First stop band for sound in a laminate of four layers

Longitudinal waves cross an infinite laminate of period 1, obeying −(p u′)′ = λ w u with λ = (2πν)². Its layers have thicknesses d = 0.3, 0.2, 0.4 and 0.1, moduli p = 20, 2, 20 and 4, and densities w = 1.5, 1.5, 2 and 3. Bound the frequencies ν₁ and ν₂ at the edges of the first gap.

Bounds are rounded outwards (lower ones down, upper ones up). Percentages come from the printed numbers, and those after “at least” are rounded down.

The edges are the two lowest antiperiodic eigenvalues λⱼ = 1/xⱼ, and by Hadamard's theorem the period's transfer matrix has (2 + tr T)/4 = Π(1 − λxⱼ). A layer with r = d/p, m = wd and φ² = λrm multiplies (u, pu′) by [[cos φ, r sin φ/φ], [−λm sin φ/φ, cos φ]]. The running product T is a power series with exact rational coefficients, shown here cut short and rounded:

through layer | r | m | T₁₁ | T₁₂ | T₂₁ | T₂₂
1 | 0.015 | 0.45 | 1 − 0.003375λ + 1.8984×10⁻⁶λ² | 0.015 − 1.6875×10⁻⁵λ | −0.45λ + 0.00050625λ² | 1 − 0.003375λ + 1.8984×10⁻⁶λ²
2 | 0.1 | 0.3 | 1 − 0.063375λ + 0.00036565λ² | 0.115 − 0.0010794λ | −0.75λ + 0.0097688λ² | 1 − 0.022875λ + 0.00011759λ²
3 | 0.02 | 0.8 | 1 − 0.086375λ + 0.0011187λ² | 0.135 − 0.0025102λ | −1.55λ + 0.068602λ² | 1 − 0.122875λ + 0.0014201λ²
4 | 0.025 | 0.3 | 1 − 0.128875λ + 0.0032084λ² | 0.16 − 0.0061196λ | −1.85λ + 0.10070λ² | 1 − 0.167125λ + 0.0026869λ²

The full, unrounded product has
(2 + tr T)/4 ≈ 1 − 0.074 λ + 0.001473832 λ² − 1.105678×10⁻⁵ λ³ + 4.371677×10⁻⁸ λ⁴ − 1.069602×10⁻¹⁰ λ⁵ + …

The xⱼ are the Green's operator's eigenvalues, all positive, and Newton's identities give its traces sₙ = Σ xⱼⁿ:
s₁ = Σr Σm/4 = 0.16×1.85/4 = 0.074
s₂ ≈ 0.074 s₁ − 0.001473832 × 2 ≈ 0.002528336
s₃ ≈ 0.074 s₂ − 0.001473832 s₁ + 1.105678×10⁻⁵ × 3 ≈ 0.0001112036
s₄ ≈ 0.074 s₃ − 0.001473832 s₂ + 1.105678×10⁻⁵ s₁ − 4.371677×10⁻⁸ × 4 ≈ 5.146059×10⁻⁶
s₅ ≈ 0.074 s₄ − 0.001473832 s₃ + 1.105678×10⁻⁵ s₂ − 4.371677×10⁻⁸ s₁ + 1.069602×10⁻¹⁰ × 5 ≈ 2.421680×10⁻⁷

Since x₁ ≤ s₁, ν₁ ≥ 0.585 (Lyapunov, Krein). The ratio sₙ/sₙ₋₁ bounds x₁ from below, being a weighted mean of the xⱼ. Likewise the roots of (s₃ − xs₂)(s₅ − xs₄) = (s₄ − xs₃)² are Ritz values, and bound x₁ and x₂ from below. From these s₂ to s₅, x² − 0.0620757x + 0.000694916 ≈ 0, so x₁ ≥ 0.047421 and x₂ ≥ 0.0146. Each leaves less of s₅ for the other: x₁⁵ + x₂⁵ ≤ s₅, with x₂ ≤ x₁, gives x₁ ≤ 0.047489 and x₂ ≤ 0.0189. The exact traces confirm all four. Without rounding, in terms of ν = 1/(2π√x), and ending at other traces, against a true gap of about 0.52293 (uncertified, from the roots of 2 + tr T):

last trace | ν₁ | ν₂ | share of the gap proved
1 | ≥ 0.585 | ≥ 0.827 | none
2 | [0.709, 0.862] | ≥ 0.844 | none
3 | [0.725, 0.759] | ≥ 0.923 | 31.4%
4 | [0.7293, 0.7362] | [1.01, 1.84] | 52.4%
5 | [0.73034, 0.73086] | [1.16, 1.32] | 82.1%
6 | [0.730465, 0.730494] | [1.233, 1.263] | 96.1%
7 | [0.7304728, 0.7304744] | [1.2499, 1.2548] | 99.3%
8 | [0.7304732, 0.7304734] | [1.25282, 1.25364] | 99.9%
9 | [0.7304733, 0.7304734] | [1.25330, 1.25345] | 99.98%

Nine traces take 23 ms and forbid 0.7304734 < ν < 1.25330, a band 53% as wide as its central frequency. By their upper bounds, the two edges supply at least 64% and 21% of s₁, and 96% and 3.7% of s₃. The travel time is Σ√(rm) ≈ 0.0822 + 0.173 + 0.126 + 0.0866, so Bragg's condition gives ν ≈ 1.07, inside the gap.